Power iteration with two-sided bounds for Rydberg atoms with blockade on two tetrahedra that share a corner

The bonds ⟨ij⟩ are 1–2, 1–3, 1–4, 2–3, 2–4, 3–4, 4–5, 4–6, 4–7, 5–6, 5–7, 6–7. Each atom is 0 or 1 (excited, at energy δ), and bonded atoms are never both excited. Each allowed flip has amplitude −g. Enclose the lowest eigenvalue E₀ for
  (a) g = 1; δ = −3
  (b) g = 1; δ = 0
  (c) g = 1; δ = −1
  (d) g = 2; δ = −1

Bounds are rounded outwards (lower ones down, upper ones up). Percentages come from the rounded numbers as printed.

(a) No off-diagonal element is positive, so by Perron–Frobenius some ground state is nonnegative and has every symmetry. Up to the site permutations (1 5 2 6 3 7) and (1 2), the amplitudes (with their weights) are ψ₁ on 0000000 (1), ψ₂ on 1000000 (6), ψ₃ on 0001000 (1), ψ₄ on 1000100 (9). The weight w counts the configurations that share an amplitude. H is symmetric for the squared norm Σ wψ², and ⟨H⟩ = Σ wψ(Hψ)/Σ wψ². On the amplitudes, H acts as
  (Hψ)₁ = −6ψ₂ − ψ₃
  (Hψ)₂ = −ψ₁ − 3ψ₂ − 3ψ₄
  (Hψ)₃ = −ψ₁ − 3ψ₃
  (Hψ)₄ = −2ψ₂ − 6ψ₄

For any positive ψ, E₀ lies between the least and the greatest ratio Hψ/ψ (Collatz–Wielandt), taken entry by entry. A well-chosen constant minus H amplifies the ground state. Apply −1 − H repeatedly, removing common factors. Each row gives valid bounds, rounded outwards, with the first entry that sets each, and the best are kept:
ψ | Hψ | least ratio | greatest ratio
(1, 1, 1, 1) | (−7, −7, −4, −8) | −8.0000 (ψ₄) | −4.0000 (ψ₃)
(6, 6, 3, 7) | (−39, −45, −15, −54) | −7.7143 (ψ₄) | −5.0000 (ψ₃)
(33, 39, 12, 47) | (−246, −291, −69, −360) | −7.6596 (ψ₄) | −5.7500 (ψ₃)
(213, 252, 57, 313) | (−1569, −1908, −384, −2382) | −7.6103 (ψ₄) | −6.7368 (ψ₃)
The last ψ has ⟨H⟩ = −9951075/1311363 ≤ −7.5883.

Hence −7.6103 ≤ E₀ ≤ −7.5883, a gap of 1.4% of the trial energy's depth below the best unsymmetrized configuration (at −6). Numerically (uncertified) E₀ ≈ −7.5893, so the lower bound has 95% of the slack.

(b) Now
  (Hψ)₁ = −6ψ₂ − ψ₃
  (Hψ)₂ = −ψ₁ − 3ψ₄
  (Hψ)₃ = −ψ₁
  (Hψ)₄ = −2ψ₂

Apply 1 − H repeatedly:
ψ | Hψ | least ratio | greatest ratio
(1, 1, 1, 1) | (−7, −4, −1, −2) | −7.0000 (ψ₁) | −1.0000 (ψ₃)
(8, 5, 2, 3) | (−32, −17, −8, −10) | −4.0000 (ψ₁) | −3.3333 (ψ₄)
(40, 22, 10, 13) | (−142, −79, −40, −44) | −4.0000 (ψ₃) | −3.3846 (ψ₄)
(182, 101, 50, 57) | (−656, −353, −182, −202) | −3.6400 (ψ₃) | −3.4950 (ψ₂)
(838, 454, 232, 259) | (−2956, −1615, −838, −908) | −3.6121 (ψ₃) | −3.5057 (ψ₄)
The last ψ has ⟨H⟩ = −9187352/2596493 ≤ −3.5383.

Hence −3.6121 ≤ E₀ ≤ −3.5383, a gap of 2.1% of the trial energy's depth below the best unsymmetrized configuration (at 0). Numerically E₀ ≈ −3.5385, so the lower bound has over 99% of the slack.

(c) Now
  (Hψ)₁ = −6ψ₂ − ψ₃
  (Hψ)₂ = −ψ₁ − ψ₂ − 3ψ₄
  (Hψ)₃ = −ψ₁ − ψ₃
  (Hψ)₄ = −2ψ₂ − 2ψ₄

Apply 1 − H repeatedly:
ψ | Hψ | least ratio | greatest ratio
(1, 1, 1, 1) | (−7, −5, −2, −4) | −7.0000 (ψ₁) | −2.0000 (ψ₃)
(8, 6, 3, 5) | (−39, −29, −11, −22) | −4.8750 (ψ₁) | −3.6666 (ψ₃)
(47, 35, 14, 27) | (−224, −163, −61, −124) | −4.7660 (ψ₁) | −4.3571 (ψ₃)
(271, 198, 75, 151) | (−1263, −922, −346, −698) | −4.6606 (ψ₁) | −4.6133 (ψ₃)
The last ψ has ⟨H⟩ = −2412141/519499 ≤ −4.6432.

Hence −4.6606 ≤ E₀ ≤ −4.6432, a gap of 0.66% of the trial energy's depth below the best unsymmetrized configuration (at −2). Numerically E₀ ≈ −4.6433, so the lower bound has over 99% of the slack.

(d) Now
  (Hψ)₁ = −12ψ₂ − 2ψ₃
  (Hψ)₂ = −2ψ₁ − ψ₂ − 6ψ₄
  (Hψ)₃ = −2ψ₁ − ψ₃
  (Hψ)₄ = −4ψ₂ − 2ψ₄

Apply −H repeatedly:
ψ | Hψ | least ratio | greatest ratio
(1, 1, 1, 1) | (−14, −9, −3, −6) | −14.0000 (ψ₁) | −3.0000 (ψ₃)
(14, 9, 3, 6) | (−114, −73, −31, −48) | −10.3334 (ψ₃) | −8.0000 (ψ₄)
(114, 73, 31, 48) | (−938, −589, −259, −388) | −8.3549 (ψ₃) | −8.0684 (ψ₂)
(938, 589, 259, 388) | (−7586, −4793, −2135, −3132) | −8.2433 (ψ₃) | −8.0721 (ψ₄)
The last ψ has ⟨H⟩ = −35544039/4383347 ≤ −8.1088.

Hence −8.2433 ≤ E₀ ≤ −8.1088, a gap of 2.2% of the trial energy's depth below the best unsymmetrized configuration (at −2). Numerically E₀ ≈ −8.1090, so the lower bound has over 99% of the slack.